Moment hierarchy for a compass–Heisenberg-type model on a six-coordinated trigonal net, K = (1, 1), J = 0.1

Spins 1/2 with Pauli matrices σ = (X, Y, Z) sit on an infinite six-coordinated trigonal net. Its 3D cell has three sites (A1 to A3), and A1(1,0,0) is A1 shifted by (1,0,0) cells. Each cell's nine bonds form two symmetry classes:
class 1, K₁ = 1: x-bonds A1–A1(1,0,0), A2–A2(0,1,0), A3–A3(0,0,1) (making chains)
class 2, K₂ = 1: y-bonds A1–A2, A1–A3(0,0,1), A2–A3(1,1,0); z-bonds A1–A2(−1,0,1), A1–A3(0,1,0), A2–A3 (making a connected net)
H = Σ K σᵞᵢσᵞⱼ + J Σ σᵢ·σⱼ counts each bond once, with J = 0.1. Here γ is the bond's own axis. Bound the ground-state energy per site, e.

Bounds and proved ranges are rounded outwards (lower ends down, upper ends up). Gaps and percentages come from the printed numbers.

Let k₁, k₂ be the means of ⟨σᵞσᵞ⟩ over each class and c₁, c₂ those of ⟨σ·σ⟩ over each class. Then e = k₁ + 2k₂ + 0.1 c₁ + 0.2 c₂. A symmetry that permutes the bonds' axes permutes X, Y and Z with them, by a rotation that includes time reversal if the permutation is odd. One bond is diagonal in Bell states, with levels −1.3, −0.9, 1.1, 1.1. Term by term, e ≥ −3 × 1.3 = −3.9000.

Any state bounds e from above. These repeat a unit along the given cell vectors, perhaps with commuting or disjoint gates on top, so that interval arithmetic can evaluate them on the infinite lattice.
optimized unit | repeated by | e ≤
six unentangled spins | (1,1,0) (1,0,−1) (0,1,−1) | −1.3 + 10⁻⁶
six spins with 18 commuting gates exp(−iθSᶻSᶻ), one a bond, in local axes | (1,1,0) (1,0,−1) (0,1,−1) | −1.5692
one 16-site and one 8-site cluster | (2,0,0) (1,1,−2) (0,2,0) | −1.4522
one 16-site and one 8-site cluster joined by six 4-site gates | (2,0,0) (1,1,−2) (0,2,0) | −1.5278

The matrix ⟨P†Q⟩ over any list of operators is positive semidefinite in every state. A ground state averaged over symmetries keeps its energy, so entries can be equated under translations and 6 point operations, and many vanish or coincide by spin symmetries and time reversal. Optimizing over the remaining entries, or moments, is a semidefinite program, whose dual certificate is verified in interval arithmetic. The list is centred on A1, with 1 included, and reach is the sum of an operator's sites' distances from the centre, in bonds. For example, with A1, A1(1,0,0), A2, A3(0,1,0) as sites 0 to 3, the matrix's real part includes
P \ Q | X₀ | X₁ | X₂ | iZ₀Y₂ | iZ₀Y₃
X₀ | 1 | k₁ | ⟨X₀X₂⟩ | k₂ | ⟨Y₀Y₃⟩
X₁ | k₁ | 1 | ⟨X₁X₂⟩ | 0 | 0
X₂ | ⟨X₀X₂⟩ | ⟨X₁X₂⟩ | 1 | −⟨Y₀Y₃⟩ | 0
iZ₀Y₂ | k₂ | 0 | −⟨Y₀Y₃⟩ | 1 | ⟨Y₂Y₃⟩
iZ₀Y₃ | ⟨Y₀Y₃⟩ | 0 | 0 | ⟨Y₂Y₃⟩ | 1

rung | operators added (how many) | moments | e ≥ | relative gap to −1.5692 | uncertified k₁, k₂, c₁, c₂ | seconds
1 | X, Y, Z to reach 1 (21); H's own bond strings to reach 1 (18) | 23 | −1.9640 | 25% | −0.51, −0.52, −1.30, −1.44 | <0.1
2 | X, Y, Z to reach 3 (267) | 617 | −1.9640 | 25% | −0.51, −0.52, −1.30, −1.44 | 0.2
3 | other Pauli strings on bonds to reach 1 (36) | 617 | −1.7496 | 11% | −0.47, −0.46, −1.20, −1.20 | 0.3
4 | X, Y, Z to reach 4 (639); other Pauli strings on bonds to reach 3 (216) | 3284 | −1.7040 | 8.6% | −0.45, −0.45, −1.15, −1.15 | 17

Starting from rung 3's −1.7496, each group of operators is either dropped or extended by one shell, and the extensions' gains were used to choose rung 4:
operators | e ≥ if dropped | next reach (how many) | moments | e ≥ if extended
X, Y, Z | −1.9640 | 4 (639) | 1512 | −1.7125
H's own bond strings | −1.7496 | 3 (108) | 1967 | −1.7496
other Pauli strings on bonds | −1.9640 | 3 (216) | 2389 | −1.7137
Of the extensions that were run, that of X, Y, Z gains most, 0.0371 or 21% of that rung's gap.

Rung 4 raises the −3.9000 found by hand to −1.7040, with a separate certificate that isn't printed. So −1.7040 ≤ e ≤ −1.5692, which is 0.2692 to 0.4040 below the unentangled state's −1.3. Diagonalizing 12 sites with periods (1,1,−2) (1,0,1) (0,1,1) gives an uncertified −1.7429, which the lower bound rules out for the infinite lattice. Minimizing and maximizing a mean under rung 3 and e ≤ −1.5692 bounds it too.
symmetry-averaged mean | rung 4, uncertified | best trial state | proved range
k₁ | −0.452 | −0.202 | −0.937 to −0.036
k₂ | −0.454 | −0.512 | −0.609 to −0.142
c₁ | −1.153 | −1.263 | not run
c₂ | −1.145 | −1.090 | −1.420 to −0.236

At other values of J, rung 3 and a state with commuting gates, its repeating unit and angles chosen afresh for each row, give these bounds, beside the rung's uncertified means:
J | e ≥ | e ≤ | relative gap | k₁ | k₂ | c₁ | c₂
−0.5 | −1.6111 | −1.3369 | 21% | −0.37 | −0.40 | 0.50 | 0.19
−0.3 | −1.4703 | −1.2201 | 21% | −0.44 | −0.44 | 0.24 | 0.13
−0.1 | −1.4135 | −1.1847 | 19% | −0.47 | −0.47 | 0.02 | −0.01
0.3 | −2.5064 | −2.2646 | 11% | −0.45 | −0.45 | −1.29 | −1.29
0.5 | −3.2831 | −2.9665 | 11% | −0.45 | −0.44 | −1.30 | −1.30
0.9 | −4.8456 | −4.3765 | 11% | −0.44 | −0.44 | −1.31 | −1.30